A ground-state mean from energy bounds: the Ising model in a tilted field on an infinite ladder with crossed diagonals

Each site has a spin ½ with Pauli matrices X, Y, Z, and a string is a product of these. H is the sum of h over all shifts of the site numbers by multiples of 2. Its ground-state energy is e₀ for each copy of h. Enclose ⟨O⟩ in any ground state that those shifts leave unchanged, for
  (a) h = −Z₁Z₂ − Z₁Z₃ − Z₁Z₄ − Z₂Z₃ − Z₂Z₄ − 2X₁ − 2X₂ − Z₁ − Z₂
    O = X₂
  (b) h = −2Z₁Z₂ − 2Z₁Z₃ − 2Z₁Z₄ − 3Z₂Z₃ − 3Z₂Z₄ − 4X₁ − 2X₂ − Z₁ − 2Z₂
    O = X₂
  (c) h = −2Z₁Z₂ − 2Z₁Z₃ − 4Z₁Z₄ − 4Z₂Z₃ − 2Z₂Z₄ − 2X₁ − 2X₂ − Z₁ − Z₂
    O = X₁ + X₂

Bounds are rounded outwards (lower ones down, upper ones up). Percentages come from the rounded numbers as printed.

(a) For an upper bound, take these blocks side by side (unnormalized, with Z = 1 on ↑), repeated every two sites:
  6|↑⟩ + |↓⟩ on site 1, with ⟨X₁⟩ = 12/37, ⟨Z₁⟩ = 35/37
  6|↑⟩ + |↓⟩ on site 2, with ⟨X₂⟩ = 12/37, ⟨Z₂⟩ = 35/37
A term's mean is the product of its parts' means in the blocks. This gives ⟨h⟩ = −(35/37)·(35/37) − (35/37)·(35/37) − (35/37)·(35/37) − (35/37)·(35/37) − (35/37)·(35/37) − 2·(12/37) − 2·(12/37) − 35/37 − 35/37 ≤ −7.6632.

From here on, consider only states that H's shifts leave unchanged, so that a string and its shifts have the same mean. If K = h + λO has ⟨K⟩ ≥ L in every such state, then in a ground state λ⟨O⟩ is at least L minus the trial energy.

For λ = 3/2, K = −Z₁Z₂ − Z₁Z₃ − Z₁Z₄ − Z₂Z₃ − Z₂Z₄ − 2X₁ − (1/2)X₂ − Z₁ − Z₂. On any set of mutually anticommuting strings P, Σ⟨P⟩² ≤ 1, because the operator Σ⟨P⟩P has the mean Σ⟨P⟩² and squares to that same number. These inequalities can be added with weights. The weighted sets
  1 × {X₁, Z₁}
  1 × {X₂, Z₂}
  1 × {Z₁Z₂, X₁}
  1 × {Z₁Z₃, X₁}
  1 × {Z₂Z₃, X₃}
  1 × {Z₁Z₄, X₁}
  1 × {Z₂Z₄, X₂}
add up to ⟨Z₁Z₂⟩² + ⟨Z₁Z₃⟩² + ⟨Z₁Z₄⟩² + ⟨Z₂Z₃⟩² + ⟨Z₂Z₄⟩² + 5⟨X₁⟩² + 2⟨X₂⟩² + ⟨Z₁⟩² + ⟨Z₂⟩² ≤ 7. By Cauchy–Schwarz, with each squared coupling divided by its coefficient in that sum,
  ⟨K⟩² ≤ 7·(1 + 1 + 1 + 1 + 1 + 4/5 + (1/4)/2 + 1 + 1) = 2219/40,
so ⟨O⟩ ≥ (−√(2219/40) + 7.6632)/(3/2) ≥ 0.143.

For λ = −3, K = −Z₁Z₂ − Z₁Z₃ − Z₁Z₄ − Z₂Z₃ − Z₂Z₄ − 2X₁ − 5X₂ − Z₁ − Z₂. The weighted sets
  1 × {X₁, Z₁}
  1 × {X₂, Z₂}
  1 × {Z₁Z₂, X₂}
  1 × {Z₁Z₃, X₁}
  1 × {Z₂Z₃, X₂}
  1 × {Z₁Z₄, X₄}
  1 × {Z₂Z₄, X₂}
add up to ⟨Z₁Z₂⟩² + ⟨Z₁Z₃⟩² + ⟨Z₁Z₄⟩² + ⟨Z₂Z₃⟩² + ⟨Z₂Z₄⟩² + 2⟨X₁⟩² + 5⟨X₂⟩² + ⟨Z₁⟩² + ⟨Z₂⟩² ≤ 7. By Cauchy–Schwarz,
  ⟨K⟩² ≤ 7·(1 + 1 + 1 + 1 + 1 + 4/2 + 25/5 + 1 + 1) = 98,
so ⟨O⟩ ≤ (√98 − 7.6632)/3 ≤ 0.746.

Hence 0.143 ≤ ⟨O⟩ ≤ 0.746, which is 30% of [−1, 1]. Numerically (uncertified, on a ring of 12 sites) ⟨O⟩ ≈ 0.333.

(b) For an upper bound, take the state, repeated every two sites:
  6|↑↑⟩ + |↑↓⟩ on sites 2 and 3, with ⟨X₂⟩ = 0, ⟨Z₂⟩ = 1, ⟨X₃⟩ = 12/37, ⟨Z₃⟩ = ⟨Z₂Z₃⟩ = 35/37
This gives ⟨h⟩ = −2·(35/37) − 2·(35/37)·(35/37) − 2·(35/37) − 3·(35/37) − 3 − 4·(12/37) − 35/37 − 2 ≤ −15.6544.

For λ = 2, K = −2Z₁Z₂ − 2Z₁Z₃ − 2Z₁Z₄ − 3Z₂Z₃ − 3Z₂Z₄ − 4X₁ − Z₁ − 2Z₂. The weighted sets
  1 × {X₁, Z₁}
  2 × {Z₂}
  2 × {Z₁Z₂, X₁}
  2 × {Z₁Z₃, X₁}
  3 × {Z₂Z₃, X₃}
  2 × {Z₁Z₄, X₁}
  3 × {Z₂Z₄}
add up to 2⟨Z₁Z₂⟩² + 2⟨Z₁Z₃⟩² + 2⟨Z₁Z₄⟩² + 3⟨Z₂Z₃⟩² + 3⟨Z₂Z₄⟩² + 10⟨X₁⟩² + ⟨Z₁⟩² + 2⟨Z₂⟩² ≤ 15. By Cauchy–Schwarz,
  ⟨K⟩² ≤ 15·(4/2 + 4/2 + 4/2 + 9/3 + 9/3 + 16/10 + 1 + 4/2) = 249,
so ⟨O⟩ ≥ (−√249 + 15.6544)/2 ≥ −0.063.

For λ = −4, K = −2Z₁Z₂ − 2Z₁Z₃ − 2Z₁Z₄ − 3Z₂Z₃ − 3Z₂Z₄ − 4X₁ − 6X₂ − Z₁ − 2Z₂. The weighted sets
  1 × {X₁, Z₁}
  2 × {X₂, Z₂}
  2 × {Z₁Z₂, X₁}
  2 × {Z₁Z₃, X₁}
  3 × {Z₂Z₃, X₂}
  1 × {Z₁Z₄, X₁}
  1 × {Z₁Z₄, X₄}
  3 × {Z₂Z₄, X₂}
add up to 2⟨Z₁Z₂⟩² + 2⟨Z₁Z₃⟩² + 2⟨Z₁Z₄⟩² + 3⟨Z₂Z₃⟩² + 3⟨Z₂Z₄⟩² + 6⟨X₁⟩² + 9⟨X₂⟩² + ⟨Z₁⟩² + 2⟨Z₂⟩² ≤ 15. By Cauchy–Schwarz,
  ⟨K⟩² ≤ 15·(4/2 + 4/2 + 4/2 + 9/3 + 9/3 + 16/6 + 36/9 + 1 + 4/2) = 325,
so ⟨O⟩ ≤ (√325 − 15.6544)/4 ≤ 0.594.

Hence −0.063 ≤ ⟨O⟩ ≤ 0.594, which is 33% of [−1, 1]. Numerically ⟨O⟩ ≈ 0.137.

(c) For an upper bound, take the state, repeated every two sites:
  |↑↑⟩ on sites 1 and 4, with ⟨X₁⟩ = ⟨X₄⟩ = 0, ⟨Z₁⟩ = ⟨Z₄⟩ = ⟨Z₁Z₄⟩ = 1
This gives ⟨h⟩ = −2 − 2 − 4 − 4 − 2 − 1 − 1 = −16.

For λ = 2, K = −2Z₁Z₂ − 2Z₁Z₃ − 4Z₁Z₄ − 4Z₂Z₃ − 2Z₂Z₄ − Z₁ − Z₂. The weighted sets
  1 × {Z₁}
  1 × {Z₂}
  2 × {Z₁Z₂}
  2 × {Z₁Z₃}
  4 × {Z₂Z₃}
  4 × {Z₁Z₄}
  2 × {Z₂Z₄}
add up to 2⟨Z₁Z₂⟩² + 2⟨Z₁Z₃⟩² + 4⟨Z₁Z₄⟩² + 4⟨Z₂Z₃⟩² + 2⟨Z₂Z₄⟩² + ⟨Z₁⟩² + ⟨Z₂⟩² ≤ 16. By Cauchy–Schwarz,
  ⟨K⟩² ≤ 16·(4/2 + 4/2 + 16/4 + 16/4 + 4/2 + 1 + 1) = 256,
so ⟨O⟩ ≥ (−√256 + 16)/2 ≥ 0.000.

For λ = −2, K = −2Z₁Z₂ − 2Z₁Z₃ − 4Z₁Z₄ − 4Z₂Z₃ − 2Z₂Z₄ − 4X₁ − 4X₂ − Z₁ − Z₂. The weighted sets
  1 × {X₁, Z₁}
  1 × {X₂, Z₂}
  2 × {Z₁Z₂, X₁}
  2 × {Z₁Z₃, X₁}
  4 × {Z₂Z₃, X₂}
  3 × {Z₁Z₄, X₁}
  1 × {Z₁Z₄, X₄}
  2 × {Z₂Z₄, X₂}
add up to 2⟨Z₁Z₂⟩² + 2⟨Z₁Z₃⟩² + 4⟨Z₁Z₄⟩² + 4⟨Z₂Z₃⟩² + 2⟨Z₂Z₄⟩² + 8⟨X₁⟩² + 8⟨X₂⟩² + ⟨Z₁⟩² + ⟨Z₂⟩² ≤ 16. By Cauchy–Schwarz,
  ⟨K⟩² ≤ 16·(4/2 + 4/2 + 16/4 + 16/4 + 4/2 + 16/8 + 16/8 + 1 + 1) = 320,
so ⟨O⟩ ≤ (√320 − 16)/2 ≤ 0.945.

Hence 0.000 ≤ ⟨O⟩ ≤ 0.945, which is 24% of [−2, 2]. Numerically ⟨O⟩ ≈ 0.267.